An electron around a charged core in a spherical shell with a Robin wall: local-energy bounds

In effective atomic units, H = −½∇² − 2/r acts in the 3D continuum region 0.5 < r < 2, with ∂ψ/∂r = 0.25ψ at r = 0.5 and ψ = 0 at r = 2. Bound E, the second level with ℓ = 1, from both sides. Levels are counted within that sector.

Bounds, including intermediate ones, are rounded outwards (lower ones down, upper ones up). Gaps and shortfalls come from the printed numbers.

Since −2/r ≥ −4, and the second level without it is at least 7.433, E ≥ 3.433.

Put r = 0.5 + 1.5x and write the radial function as f(x)/r. On 0 < x < 1,
  Hf = [−(2 + 12x + 18x²)f″ − 108x f]/(9 + 54x + 81x²).
The boundary conditions are f′(0) = (27/8)f(0) and f(1) = 0. Any such f with one simple node and a bounded local energy e = Hf/f is the second eigenfunction of H − e, with eigenvalue 0, so E lies between the extremes of e. The node is put at x = 2/5. For e to stay finite, f needs f″(1) = 0 and f″(2/5) = 0.

The simplest choice is f = 448 + 1512x − 7840x² − 2020x³ + 16275x⁴ − 8375x⁵ = (1 − x)(2 − 5x)(224 + 1540x + 910x² − 1675x³). Then e = (15680 + 136888x + 376800x² + 504720x³ + 180900x⁴)/(2016 + 25956x + 109494x² + 158805x³ − 16740x⁴ − 135675x⁵), which is least near x = 0.41 and greatest at x = 1, so 4.37 ≤ E ≤ 8.45.

Degree 7 allows:
  f = (1 − x)(2 − 5x)(32 + 220x + 276x² − 425x³ − 118x⁴ + 150x⁵) = 64 + 216x − 828x² − 1682x³ + 4119x⁴ − 999x⁵ − 1640x⁶ + 750x⁷,
  f′ = 216 − 1656x − 5046x² + 16476x³ − 4995x⁴ − 9840x⁵ + 5250x⁶,
  f″ = −1656 − 10092x + 49428x² − 19980x³ − 49200x⁴ + 31500x⁵,
  (9 + 54x + 81x²)·Hf = 3312 + 33144x + 28728x² − 282096x³ − 369888x⁴ + 442188x⁵ + 615492x⁶ − 389880x⁷ − 81000x⁸,
  e = (552 + 7456x + 29504x² + 37608x³ − 3780x⁴ − 33552x⁵ − 5400x⁶)/(96 + 1236x + 5652x² + 9633x³ − 552x⁴ − 13149x⁵ − 486x⁶ + 4050x⁷).
Expand both polynomials in x^j(1 − x)^(7 − j):
j | numerator | denominator | ratio
0 | 552 | 96 | 5.750
1 | 11320 | 1908 | 5.933
2 | 85832 | 15084 | 5.690
3 | 316288 | 59793 | 5.290
4 | 610132 | 122580 | 4.977
5 | 599228 | 120069 | 4.991
6 | 262708 | 46440 | 5.657
7 | 32388 | 6480 | 4.998
The denominators are positive, so f has no other zero and e is a weighted mean of the ratios. Rows 4 and 1 prove 4.977 ≤ E ≤ 5.933.

The next level in the sector is Δ ≈ 8.90 higher. Polynomials that share a numerical solution's node, near x = 0.4081, are fitted to flatten e about its energy. Checked exactly, they give:
degree | lower | upper | gap/Δ | seconds
7 | 5.22 | 5.51 | 0.033 | 0.01
9 | 5.3833 | 5.3922 | 0.0010 | 0.02
11 | 5.38768 | 5.38816 | 5.4e-5 | 0.04
13 | 5.387906 | 5.387954 | 5.4e-6 | 0.03
16 | 5.3879295 | 5.3879322 | 3.0e-7 | 0.05

At E ≈ 5.388 the eigenfunction's series begins 1 + 3.38x − 12.1x² − 22.6x³ + 36.3x⁴ + 42.0x⁵, and f/64 begins 1 + 3.38x − 12.9x² − 26.3x³ + 64.4x⁴ − 15.6x⁵. The printed f of degree 7 has ⟨r⟩ ≈ 1.182, against 1.173 for the eigenfunction (both uncertified). Its bounds are 0.11 Δ apart, while its mean energy is only 2.3e-4 Δ below E (from unrounded values). With the node held at 2/5, the fit of degree 16 gives only 5.15 ≤ E ≤ 5.68, a gap of 0.060 Δ. The comparison bound falls short of the best upper bound by 0.22 Δ (potential's minimum).

Local-energy bounds on the lowest level at four values of ℓ:
ℓ | lower | upper
0 | −0.6843 | −0.6842
1 | 0.4925 | 0.4926
2 | 2.3722 | 2.3723
3 | 4.5323 | 4.5324
So E lies above the lowest levels of ℓ = 0, 1, 2 and 3.